Density-matrix bounds for the phosphaethynolate ion (PCO⁻) as the C–P bond stretches, (8e, 8o)

The model geometry is linear, with these bond lengths in Å: C–O 1.20; C–P 1.62. From there C–P is set to r = 1.4, 1.62, 1.9, 2.3, 2.8, 3.2 and 4 Å, the pieces moving rigidly. At each point H is the Coulomb Hamiltonian of 8 electrons in the 8 natural orbitals of a ¹A₁ CASSCF/def2-SVP solution, with 11 inner orbitals (7 a₁, 2 b₁, 2 b₂) kept full. This finite model is defined by its integrals in double precision, and its lower bounds say nothing about the continuum.

Orbitals at 1.62 Å (C2v labels; main atomic weights):
1 (a₁): σ(C–P); C 2s 45%, P 3p 37%
2 (a₁): σ(C–O); O 2p 59%, C 2p 31%
3 (b₁), 4 (b₂): mixed π; O 2p 81%, C 2p 11%
5 (b₁), 6 (b₂): π*(C–O, C–P); C 2p 44%, P 3p 17%, non-valence 24%
7 (a₁): σ*(C–O); C 2s 28%, C 2p 24%, O 2p 21%, non-valence 12%
8 (a₁): σ*(C–P); P 3p 45%, C 2p 18%, non-valence 10%

E(r) is H's lowest singlet eigenvalue, in millihartree (mEh) from −453.262 hartree. The correlation energy will mean its depth below the restricted Hartree–Fock solution of H that is reached from Φ, the closed-shell determinant of these orbitals with most weight in that state. How do the lower bounds hold up along this path, and do MP2 or coupled cluster fall below them?

Energy bounds are rounded outwards (lower ones down, upper ones up), and MP2, CCSD and CCSD(T) energies towards E. The bounds' gaps, and the percentages that follow, come from the printed numbers.

⟨H⟩ is linear in the one- and two-electron density matrices (the moments), so its minimum under conditions that every state obeys is a lower bound, here certified in interval arithmetic. The minimizing moments are called the optimum. With annihilators a, occupations n = a†a and their total N, ⟨B†B⟩ ≥ 0 for any linear combination B of monomials aa (D), a†a† (Q) or a†a (G). For aaa (T1) or a†aa (T2), the three-electron terms cancel in ⟨B†B + BB†⟩ ≥ 0. The moments are spin-invariant, and obey the sum rules ⟨X(N − 8)⟩ = ⟨XS_z⟩ = 0 for X = 1 or a†a.

Full CI gives the trial state Ψ (¹A₁), which is numerically exact, so the gaps below are the lower bounds' own slack.
r | natural occupations | weight of Φ | correlation energy | E ≤
1.4 Å | 1.99 1.98 1.97 1.97 0.03 0.03 0.02 0.01 | 0.96 | 111 | −59.362
1.62 Å | 1.99 1.98 1.97 1.97 0.03 0.03 0.02 0.01 | 0.95 | 119 | −119.760
1.9 Å | 1.99 1.98 1.96 1.96 0.04 0.04 0.02 0.01 | 0.94 | 130 | −86.133
2.3 Å | 1.98 1.98 1.96 1.96 0.05 0.05 0.02 0.01 | 0.94 | 141 | −27.367
2.8 Å | 1.98 1.97 1.95 1.95 0.05 0.05 0.02 0.01 | 0.93 | 147 | −0.994
3.2 Å | 1.98 1.97 1.95 1.95 0.06 0.06 0.03 0.01 | 0.93 | 149 | 5.640
4 Å | 1.98 1.97 1.95 1.95 0.06 0.06 0.03 0.01 | 0.93 | 151 | 9.387

Lower bounds, with each gap as a share of the correlation energy:
r | DQ | DQG | DQG+T1 | DQG+T1+T2
1.4 Å | −631 (515%) | −63.96 (4.1%) | −61.76 (2.2%) | −59.722 (0.32%)
1.62 Å | −739 (520%) | −126.02 (5.3%) | −122.65 (2.4%) | −120.190 (0.36%)
1.9 Å | −796 (546%) | −95.54 (7.2%) | −89.95 (2.9%) | −86.670 (0.41%)
2.3 Å | −851 (584%) | −38.89 (8.2%) | −32.42 (3.6%) | −28.042 (0.48%)
2.8 Å | −857 (582%) | −12.05 (7.5%) | −6.68 (3.9%) | −1.742 (0.51%)
3.2 Å | −860 (581%) | −5.69 (7.6%) | −0.26 (4.0%) | 4.865 (0.52%)
4 Å | −867 (580%) | −2.17 (7.7%) | 3.34 (4.0%) | 8.583 (0.53%)
mean seconds | 0.06 | 0.1 | 0.2 | 1.7

Next is the DQG optimum, uncertified. An eigenvalue is the least value of a condition's mean square over B with coefficients of norm 1 (– if above −10⁻⁵).
r | DQG gap | largest difference from Ψ's occupations | T1 eigenvalue | T2 eigenvalue | gap closed by T1
1.4 Å | 4.598 | 0.0027 | −0.0028 | −0.0042 | 48%
1.62 Å | 6.26 | 0.0033 | −0.0039 | −0.0054 | 54%
1.9 Å | 9.407 | 0.0050 | −0.0059 | −0.0080 | 59%
2.3 Å | 11.523 | 0.0077 | −0.0065 | −0.010 | 56%
2.8 Å | 11.056 | 0.0074 | −0.0073 | −0.013 | 49%
3.2 Å | 11.33 | 0.0077 | −0.0078 | −0.014 | 48%
4 Å | 11.557 | 0.0080 | −0.0080 | −0.014 | 48%

At 1.62 Å, Ψ has the leading weights |22220000⟩ 0.953, |22111100⟩ 0.011, |22022000⟩ 0.0067 (digits are occupations of that point's natural orbitals, in order). The DQG optimum violates T1, for example on orbitals 1 [σ(C–P)], 5 [π*(C–O, C–P)] and 8 [σ*(C–P)]. For B = a₈↓a₅↑a₁↑ (braces are anticommutators), {B†, B} = n₁↑n₅↑n₈↓ + (1−n₁↑)(1−n₅↑)(1−n₈↓) = 1 − n₁↑ − n₅↑ − n₈↓ + n₁↑n₅↑ + n₁↑n₈↓ + n₅↑n₈↓ has the mean 0.0007 in Ψ, but −0.0015 in that optimum. Alone, this inequality gives E ≥ −125.97, closing 0.8% of the gap.

That optimum also violates T2, for example on orbitals 1 [σ(C–P)], 3 [mixed π] and 8 [σ*(C–P)]. For B = a†₃↓a₈↑a₁↓, {B†, B} = n₁↓(1−n₃↓)n₈↑ + (1−n₁↓)n₃↓(1−n₈↑) = n₃↓ − n₁↓n₃↓ + n₁↓n₈↑ − n₃↓n₈↑ has the mean 0.0008 in Ψ, but −0.0013 in that optimum. Alone, this inequality gives E ≥ −125.99, closing 0.5% of the gap.

At 4 Å, where the DQG gap is largest in mEh, Ψ has the leading weights |22220000⟩ 0.930, |22111100⟩ 0.016, |22022000⟩ 0.011. The DQG optimum violates T2, for example on orbitals 4 [π(C–O)] and 5, 6 [π*(C–O)]. Take B₁ = a†₅↓a₆↑a₄↓ and B₂ = a†₅↑a₆↑a₄↑.
rounded mean of | Ψ | DQG
{B₁†, B₁} = n₄↓(1−n₅↓)n₆↑ + (1−n₄↓)n₅↓(1−n₆↑) = n₅↓ − n₄↓n₅↓ + n₄↓n₆↑ − n₅↓n₆↑ | 0.0122 | 0.0057
{B₂†, B₂} = n₄↑(1−n₅↑)n₆↑ + (1−n₄↑)n₅↑(1−n₆↑) | 0.0043 | 0.0005
{B₁†, B₂} = −[n₆↑ + (1−n₆↑)]a†₄↓a†₅↑a₅↓a₄↑ = −a†₄↓a†₅↑a₅↓a₄↑ | −0.0022 | −0.0038
In the last column the cross term's size exceeds the Cauchy–Schwarz limit √(0.0057×0.0005) = 0.0017. For B = B₁ + 2B₂, ⟨B†B + BB†⟩ = 0.0057 + 4×0.0005 − 4×0.0038 = −0.0075, against 0.0206 in Ψ. Alone, this 2×2 block gives E ≥ −2.12, closing 0.4% of the gap.

That optimum also violates T1, for example on orbitals 1 [σ(C–O)], 3 [π(C–O)] and 5 [π*(C–O)]. Take B₁ = a₅↑a₁↓a₁↑ and B₂ = a₅↑a₃↓a₃↑.
rounded mean of | Ψ | DQG
{B₁†, B₁} = n₁↑n₁↓n₅↑ + (1−n₁↑)(1−n₁↓)(1−n₅↑) = 1 − n₁↑ − n₁↓ − n₅↑ + n₁↑n₁↓ + n₁↑n₅↑ + n₁↓n₅↑ | 0.0267 | 0.0252
{B₂†, B₂} = n₃↑n₃↓n₅↑ + (1−n₃↑)(1−n₃↓)(1−n₅↑) | 0.0033 | 0.0005
{B₁†, B₂} = [n₅↑ + (1−n₅↑)]a†₁↑a†₁↓a₃↓a₃↑ = a†₁↑a†₁↓a₃↓a₃↑ | 0.0049 | 0.0069
In the last column the cross term's size exceeds the Cauchy–Schwarz limit √(0.0252×0.0005) = 0.0035. For B = B₁ − 3B₂, ⟨B†B + BB†⟩ = 0.0252 + 9×0.0005 − 6×0.0069 = −0.0117, against 0.0270 in Ψ. Alone, this 2×2 block gains next to nothing.

MP2, CCSD (iterated from the CISD amplitudes) and CCSD(T) are floating-point values for the same H, on the restricted Hartree–Fock solution that Φ relaxes to.
r | HOMO–LUMO gap (hartree) | MP2 | CCSD | CCSD(T)
1.4 Å | 1.12 | −57.78 | −58.33 | −58.78
1.62 Å | 1.08 | −118.11 | −118.44 | −119.10
1.9 Å | 1.03 | −84.1 | −84.20 | −85.37
2.3 Å | 0.91 | −26.55 | −24.2 | −26.49
2.8 Å | 0.87 | −0.70 | 3.1 | −0.03
3.2 Å | 0.86 | 5.90 | 10.0 | 6.65
4 Å | 0.86 | 9.496 | 13.9 | 10.44
All the values shown lie above the upper bounds, and so above E.

One point's lower bound and another's upper bound enclose E(4 Å) − E(1.62 Å), which the trial energies put at 129.147.
conditions | at least | at most | width over that
DQG | −2.17 − (−119.760) = 117.59 | 9.387 − (−126.02) = 135.407 | 14%
DQG+T1 | 3.34 − (−119.760) = 123.1 | 9.387 − (−122.65) = 132.037 | 6.9%
DQG+T1+T2 | 8.583 − (−119.760) = 128.343 | 9.387 − (−120.190) = 129.577 | 0.96%
DQG proves that 1.62 Å is the lowest of these points in this orbital space, whereas DQ cannot rule out 1.4 Å, 1.9 Å, 2.3 Å, 2.8 Å, 3.2 Å or 4 Å.